Anharmonic zero-point energy of SiO₂

In dimensionless normal coordinates q ∈ ℝ⁴, without rotational and Coriolis terms, model SiO₂ by H = Σωᵢ(pᵢ² + qᵢ²)/2 + V₃ + V₄ + 0.06Σqᵢ⁶, with pᵢ = −i∂ᵢ. In cm⁻¹, ω₁ = 1445 (O–Si stretch), ω₂ = 998 (O–Si stretch), ω₃ = 289 (bend) and ω₄ = 289 (bend), and

V₃ = −139q₁²q₂ − 32q₂³ + 64(q₂q₃² + q₂q₄²),
V₄ = 2.6q₁⁴ + 11q₁²q₂² − 14(q₁²q₃² + q₁²q₄²) + 1.3q₂⁴ − 8.6(q₂²q₃² + q₂²q₄²) + 2.3(q₃⁴ + q₄⁴) + 4.5q₃²q₄².

These are the leading terms, rounded, of a fit to B3LYP/def2-TZVPP gradients, and the sextic wall is added by hand. Bound the lowest eigenvalue E. All claims are about this model, not about experiment.

Bounds, including any figure marked "at least", are rounded outwards (lower ones down, upper ones up), and the threshold for t is rounded up. Widths and percentages come from the printed numbers.

The wall is needed. Without it, the potential along q = t(0, −1, 1, 0) is 643.5t² − 32t³ − 5t⁴, negative beyond t = 8.59, so a wave packet moved out there has arbitrarily low energy.

The harmonic ground state has energy 1510.5, plus ¾(2.6 + 1.3 + 4.6) + ¼(11 − 28 − 17.2 + 4.5) = −1.05 from V₄ and 0.45 from the wall. So E ≤ 1509.9. At second order, V₃'s mean slopes lower this by 53.5²/1996 = 1.4340, and its three-quantum states by 2.7984 (1.2423 from q₁²q₂). The result, 1505.6676, is no bound.

For polynomials Wᵢ(q), ‖(∂ᵢ + Wᵢ)ψ‖² ≥ 0 says that pᵢ² ≥ ∂ᵢWᵢ − Wᵢ². So E ≥ L if the potential plus Σωᵢ(∂ᵢWᵢ − Wᵢ²)/2 − L is a sum of squares. A semidefinite program finds W and Gram matrices of sizes 10, 6, 6, 2, 6, 2, 2 and 1, which are then made exact and checked. The slack is the distance from L to the best upper bound, 1505.643, relative to the 4.26 by which the harmonic state lies above that.

terms in Wᵢ | coefficients | L | slack | time
linear | 5 | 867.2 | 15000% | 100 ms
linear, and qᵢ², qᵢ³ | 10 | 1347.4 | 3710% | 100 ms
any quadratic (without qᵢ³) | 12 | 1199.2 | 7190% | 100 ms
cubic in qᵢ and one other mode | 28 | 1505.08 | 13% | 100 ms
any cubic | 28 | 1505.08 | 13% | 100 ms

Ritz's method gives E ≤ 1508.47 with up to 2 quanta (15 states), 1505.655 with up to 4 quanta (70 states), 1505.644 with up to 6 quanta (210 states) and 1505.643 with up to 14 quanta (3060 states).

The last certificate's largest terms are

W₁ ≈ 0.9978q₁ − 0.0716q₁q₂ − 0.005q₁q₃² − 0.005q₁q₄² + 0.0019q₁q₂²
W₂ ≈ 0.9983q₂ − 0.0555 + 0.0356q₃² + 0.0356q₄² − 0.0354q₁²
W₃ ≈ 0.9954q₃ + 0.0984q₂q₃ − 0.0196q₁²q₃ − 0.0094q₂²q₃ + 0.0062q₃³
W₄ ≈ 0.9954q₄ + 0.0984q₂q₄ − 0.0196q₁²q₄ − 0.0094q₂²q₄ + 0.0062q₄³

To first order, −139q₁²q₂ calls for 2·(−139)/3888 = −0.072 as the coefficient of q₁q₂ in W₁; the optimum has −0.072. The dual program is a relaxation: it minimizes the energy over moments of q that obey just these inequalities. The next table gives the fall in L when one Wᵢ alone is kept linear, and uncertified moments for linear W / cubic W / the best Ritz state.

mode | loss | ⟨q⟩ | ⟨q²⟩ | ⟨q⁴⟩
1 (1445) | 180 | 0 | 0.763 / 0.505 / 0.505 | 55.60 / 0.72 / 0.77
2 (998) | 180 | −0.026 / 0.054 / 0.054 | 0.958 / 0.511 / 0.509 | 36.67 / 0.77 / 0.78
3 (289) | 0.82 | 0 | 1.086 / 0.503 / 0.502 | 46.86 / 0.79 / 0.75
4 (289) | 0.82 | 0 | 1.086 / 0.503 / 0.502 | 46.86 / 0.79 / 0.75

Of the first row's slack, the second row (one-mode terms) removes 75%, and the fourth (those and pairs of modes) 99.912%. For this model of SiO₂, 1505.08 ≤ E ≤ 1505.643, a width of 0.037% of E. The harmonic value 1510.5 is too high by at least 4.8, and the second-order one is too high by at least 0.024. With the wall raised from 0.06, the same methods give [1505.80, 1506.57] (width 0.77) at 0.18 and [1507.7, 1509.7] (width 2.0) at 0.6.

Gaps and ratios use the printed bounds unless stated. Intermediate decimals and uncertified values are each rounded from full precision, but the second-order result uses the printed terms. The final lower bound is the row 'any cubic', and needs its whole certificate, not just the terms printed.